A sum of squares for a Heisenberg magnet on an infinite chain of linked squares

Site i has spin sᵢ and spin vector Sᵢ (ħ = 1). H is the sum of h over all shifts of the site numbers by multiples of 4. Enclose the ground-state energy per cell, e₀, for
  (a) h = 3S₁·S₂ + 3S₁·S₃ + S₂·S₄ + S₃·S₄ + 2S₄·S₅, with all spins 1/2
  (b) h = 4S₁·S₂ + 4S₁·S₃ + 5S₂·S₄ + 5S₃·S₄ + 4S₄·S₅, with all spins 1/2

Bounds are rounded outwards (lower ones down, upper ones up). Percentages come from the rounded numbers as printed.

(a) The aim is to write the energy as a constant plus squares A†A, whose means cannot be negative. Write [i j] for 4Sᵢ·Sⱼ. For spins ½, [i j]² = 3 − 2[i j] and [i j][j k] + [j k][i j] = 2[i k]. H is unchanged by shifts. Average the ground state over them, and write ≃ between operators that then have equal means. Let K = 4h = 3[1 2] + 3[1 3] + [2 4] + [3 4] + 2[4 5], and take
  A₁ = 9 + [4 5] + 2[5 6] + 2[5 7]
    A₁² = 108 + 16[4 5] + 28[5 6] + 28[5 7] + 4[4 6] + 4[4 7] + 8[6 7] ≃ 108 + 16[4 5] + 28[1 2] + 28[1 3] + 4[4 6] + 4[4 7] + 8[2 3]
  A₂ = 13 + 3[2 4] + 3[3 4] + [4 5]
    A₂² = 226 + 60[2 4] + 60[3 4] + 24[4 5] + 18[2 3] + 6[2 5] + 6[3 5]
Let W = 19A₁² + 3A₂², and compare it with the energy term by term:
operator | coefficient in W | in 180K
[1 2] | 19·28 = 532 | 540
[1 3] | 19·28 = 532 | 540
[2 4] | 3·60 = 180 | 180
[3 4] | 3·60 = 180 | 180
[4 5] | 19·16 + 3·24 = 376 | 360
[4 6] | 19·4 = 76 | 0
[4 7] | 19·4 = 76 | 0
[2 3] | 19·8 + 3·18 = 206 | 0
[2 5] | 3·6 = 18 | 0
[3 5] | 3·6 = 18 | 0
1 | 19·108 + 3·226 = 2730 | 0
So 180K ≃ W − 2730 + 8[1 2] + 8[1 3] − 16[4 5] − 76[4 6] − 76[4 7] − 206[2 3] − 18[2 5] − 18[3 5]. As ⟨W⟩ ≥ 0 and each bracket is −3 or 1, 4e₀ ≥ (−2730 − 24 − 24 − 16 − 76 − 76 − 206 − 18 − 18)/180 = −797/45 ≥ −17.7112.

For an upper bound, take the state, repeated every four sites, with
  S₂ + S₃ (spin 1) and S₁ + S₄ (spin 1) coupled to spin 0, with scalar product −2
In a group of sites at its largest spin p, Sᵢ acts as sᵢ/p times the group's spin, and an inner bond gives sᵢsⱼ. A bond between separate factors of the state gives ⟨Sᵢᶻ⟩⟨Sⱼᶻ⟩. This gives ⟨h⟩ = 3·(−1/2) + 3·(−1/2) − 1/2 − 1/2 = −4.

Hence −4.4278 ≤ e₀ ≤ −4, a gap of 11% of the trial energy's depth below the spectrum's mean (at 0). A ring of 12 sites gives −4.180 (uncertified).

(b) Average as before. Let K = 4h = 4[1 2] + 4[1 3] + 5[2 4] + 5[3 4] + 4[4 5], and take
  A₁ = 16 + [4 5] + 4[5 6] + 4[5 7]
    A₁² = 355 + 30[4 5] + 96[5 6] + 96[5 7] + 8[4 6] + 8[4 7] + 32[6 7] ≃ 355 + 30[4 5] + 96[1 2] + 96[1 3] + 8[4 6] + 8[4 7] + 32[2 3]
  A₂ = 8 + 2[2 4] + 2[3 4] + [4 5]
    A₂² = 91 + 24[2 4] + 24[3 4] + 14[4 5] + 8[2 3] + 4[2 5] + 4[3 5]
Let W = A₁² + 5A₂²:
operator | in W | in 24K
[1 2] | 96 | 96
[1 3] | 96 | 96
[2 4] | 5·24 = 120 | 120
[3 4] | 5·24 = 120 | 120
[4 5] | 30 + 5·14 = 100 | 96
[4 6] | 8 | 0
[4 7] | 8 | 0
[2 3] | 32 + 5·8 = 72 | 0
[2 5] | 5·4 = 20 | 0
[3 5] | 5·4 = 20 | 0
1 | 355 + 5·91 = 810 | 0
So 24K ≃ W − 810 − 4[4 5] − 8[4 6] − 8[4 7] − 72[2 3] − 20[2 5] − 20[3 5]. Thus 4e₀ ≥ (−810 − 4 − 8 − 8 − 72 − 20 − 20)/24 = −157/4 = −39.25.

For an upper bound, take the state, repeated every four sites, with
  S₂ + S₃ (spin 1) and S₁ + S₄ (spin 1) coupled to spin 0, with scalar product −2
This gives ⟨h⟩ = 4·(−1/2) + 4·(−1/2) + 5·(−1/2) + 5·(−1/2) = −9.

Hence −9.8125 ≤ e₀ ≤ −9, a gap of 9.0% of the trial energy's depth below the spectrum's mean (at 0). A ring of 12 sites gives −9.301.